Slowest relaxation of a stirred mixture of 3 species

N particles react by
2A ⇌ A + C, k = 2 forward, 2 back
2A ⇌ B + C, k = 2 forward, 3 back
2A ⇌ 2C, k = 1 forward, 1 back
A + B ⇌ B + C, k = 1 forward, 1 back
A + B ⇌ 2C, k = 3 forward, 2 back
A + C ⇌ B + C, k = 2 forward, 3 back
at rates k·nn′/N, or k·n(n − 1)/N for like reactants. Bound the master equation's least nonzero decay rate Δ, over all compositions, as N → ∞.

All bounds are rounded outwards (lower ones down, upper ones up). The percentage width comes from the printed bounds.

Write dp/dt = −Hp/N. Detailed balance holds at A:B:C = 3:2:3, so H is similar to a sum of positive terms hᵢⱼ, one for each pair of particles. Two particles: H = [[10,0,−2,−3,−2], [0,4,0,−1,−4], [−4,0,4,−3,0], [−4,−1,−2,7,0], [−2,−3,0,0,6]] on AA,AB,AC,BC,CC; and H = 0 on any other pair. So a pair term has norm at most 13.091.

Upper bounds. The fractions obey a′ = −8a² − 4ab + 10bc + 4c², b′ = 2a² − 3ab + 2ac − 6bc + 2c², c′ = 6a² + 7ab − 2ac − 4bc − 6c². Near an equilibrium, linear observables are eigenfunctions up to an error of order 1/√N, so each nonzero eigenvalue x of the linearized dynamics is at least Δ. Among the species present, its matrix is minus the Jacobian. For absent species it is instead minus the rate matrix of one such particle in that background, which counts as lost when a reaction leaves two of them. For example, by composition A:B:C,
0:1:0 has [[4,0,−1], [0,0,0], [−1,0,7]], x(x² − 11x + 27) = 0, so Δ ≤ (11 − √13)/2 ≤ 3.6973.
3:2:3 has [[56,−18,−44], [−12,27,−6], [−44,−9,50]]/8, x(8x² − 133x + 432) = 0, so Δ ≤ 4.427.

Lower bounds. H² sums products of pair terms that coincide (≥ 0), share one particle (T) or are disjoint (R ≥ 0). If T + tR ≥ κH for n particles and some fixed t, averaging over the n-subsets of N particles gives T + tR(n − 3)/(N − 3) ≥ κH(N − 2)/(n − 2). For large N the left side is at most H², so Δ ≥ κ/(n − 2). For n = 3, κ is the least generalized eigenvalue away from the zero mode. On the class of connected states on which H acts:
AAA,AAB,AAC,ABB,ABC,ACC,BBC,BCC,CCC: H = [[30,0,−4,0,−3,−2,0,0,0], [0,18,0,0,−3,−4,−6,−2,0], [−12,0,18,0,−3,−4,0,−6,−6], [0,0,0,8,0,0,−2,−4,0], [−12,−6,−4,0,15,0,−6,−2,−12], [−6,−6,−4,0,0,14,0,−6,0], [0,−4,0,−2,−2,0,14,0,0], [0,−2,−4,−6,−1,−4,0,20,0], [0,0,−2,0,−3,0,0,0,18]], T = [[624,12,−128,0,−78,−40,18,42,60], [24,212,32,6,−52,−80,−84,−14,36], [−384,48,252,36,−27,−44,18,−108,−84], [0,4,16,34,6,16,−22,−72,0], [−312,−104,−36,18,214,56,−96,−20,−252], [−120,−120,−44,36,42,160,36,−126,0], [24,−56,8,−22,−32,16,100,8,24], [84,−14,−72,−108,−10,−84,12,290,0], [60,18,−28,0,−63,0,18,0,216]], κ = 0.01662
So Δ ≥ 0.0166.

Lower bounds on Δ as n grows. Knabe's version uses only the n-particle gap ε and the pair term's norm, and the other columns are κ/(n − 2):
n | largest matrix | gap ε of H ≥ | Knabe (ε − 13.091)/(n − 2) | t = 0 | t = 1 | t = 100 | seconds
3 | 9 | 6.732 | none | 0.0166 | 0.0166 | 0.0166 | 0.02
4 | 14 | 9.66 | none | 0.750 | 1.138 | 2.26 | 0.03
5 | 20 | 12.35 | none | 1.02 | 1.61 | 3.02 | 0.03
7 | 35 | 18.78 | 1.1378 | 1.23 | 2.24 | 3.602 | 0.03
10 | 65 | 30.43 | 2.16 | 1.32 | 2.88 | 3.685 | 0.05
15 | 135 | 49.72 | 2.81 | 1.37 | 3.27 | 3.6913 | 0.1
25 | 350 | 86.91 | 3.20 | 1.40 | 3.46 | 3.6940 | 0.7

So 3.6940 ≤ Δ ≤ 3.6973, a width of 0.089% of the upper bound. A worst state (uncertified) at n = 25, t = 100 has mean composition 4:96:<1%, against 0:100:0% for the best equilibrium above.